Is there a gap in a qubit chain with the move 011 ↔ 101 ↔ 110?

Each site of an infinite chain has the states |0⟩, |1⟩, and H = Σhᵢ, where hᵢ acts on 3 consecutive sites as P₁ + P₂, with orthogonal projectors on
P₁: 2|011⟩ − 3|101⟩ + |110⟩
P₂: the span of |001⟩, |010⟩, |100⟩
Bound Δ, the infimum of the positive spectrum over all finite defects and domain walls between zero-energy states.

All bounds are rounded outwards (lower ones down, upper ones up).

The moves conserve the count N(1). Up to period 3, the repeating patterns on which no term acts are 0 and 1.

On 4 sites, h₁+h₂ splits the strings on which it acts into connected classes:
0001 (and 1 more with this spectrum): 1
0010 (and 2 more with this spectrum): 2
0011 0101 0110 1010 1100: [[18,−6,2,0,0], [−6,23,−3,0,0], [2,−3,5,−6,2], [0,0,−6,23,−3], [0,0,2,−3,15]]/14, characteristic polynomial (x − 1)²(x − 2)(98x² − 196x + 33), eigenvalues (14 − √130)/14, 1 (×2), (14 + √130)/14, 2
0111 1011 1101 1110: [[4,−6,2,0], [−6,13,−9,2], [2,−9,10,−3], [0,2,−3,1]]/14, eigenvalues 0 (×2), 5/14, 23/14

On 5 sites, h₁+h₂+h₃ has these classes:
00001 (and 1 more with this spectrum): 1
00010 (and 2 more with this spectrum): 2
00011 00101 00110 01010 01100 10100 11000: [[18,−6,2,0,0,0,0], [−6,37,−3,0,0,0,0], [2,−3,19,−6,2,0,0], [0,0,−6,37,−3,0,0], [0,0,2,−3,19,−6,2], [0,0,0,0,−6,37,−3], [0,0,0,0,2,−3,15]]/14, characteristic polynomial (x − 1)(14x² − 56x + 47)(98x² − 392x + 311)(2x² − 8x + 7), eigenvalues 1, (28 − 9√2)/14, (28 − 3√14)/14, (4 − √2)/2, …
00100 (and 2 more with this spectrum): 3
the 10 strings connected to 00111: eigenvalues 0.0639, 0.595, 0.769, 1.02, …
01111 10111 11011 11101 11110: [[4,−6,2,0,0], [−6,13,−9,2,0], [2,−9,14,−9,2], [0,2,−9,10,−3], [0,0,2,−3,1]]/14, characteristic polynomial x²(7x − 6)(98x² − 210x + 31), eigenvalues 0 (×2), (15 − √163)/14, 6/7, (15 + √163)/14

Lower bounds. Let εₘ be the least nonzero level of m consecutive terms with open ends. Terms more than 2 apart commute, so their products are ≥ 0, and ‖h‖ ≤ 1. Squaring the block and adding its translates, as Knabe did, then gives Δ ≥ (mεₘ − 2²)/(m − 2), which no length below makes positive. A semidefinite program also looks for a γ for which H² − γH splits into positive m-term pieces and positive distant products, so Δ ≥ γ.
m | largest matrix | εₘ ≥ | in the class of | unknowns in the program | γ | seconds
3 | 10 | 0.0639 | 00111 | 23 | fails (≈ −0.063) | 0.02
4 | 20 | 0.0291 | 001111 | 97 | fails (≈ −0.00065) | 0.03
5 | 35 | 0.0158 | 0011111 | 397 | none | 0.09
6 | 70 | 0.00972 | 00111111 | – | not run | 0.03
7 | 126 | 0.00649 | 001111111 | – | not run | 0.05
8 | 252 | 0.00461 | 0011111111 | – | not run | 0.1

Upper bounds. H maps a finite defect in such patterns only to other shapes and positions of it, and any positive level among these is at least Δ (z is the Bloch phase per step, tried at ±1). A search of hundreds of defects for low levels gave these examples:
- …000 1 000… cannot move. On it H = 3.
- …000 11 000… and …000 101 000… form a closed class, which travels in steps of 1. On it 14H = [[33+2z+2z⁻¹,−6−3z⁻¹], [−6−3z,65]]. At z = −1 the lowest level is (47 − 3√37)/14 ≤ 2.054.
- …111 0 111… only hops, in steps of 1. On it 14H = 14 − 9z − 9z⁻¹ + 2z² + 2z⁻². Its rank is 0 at z = 1 but 1 at z = −1. So a band rises continuously from zero, as about 0.071 times the squared change in wave number.

Hence Δ = 0, and no block of any length could give a positive bound.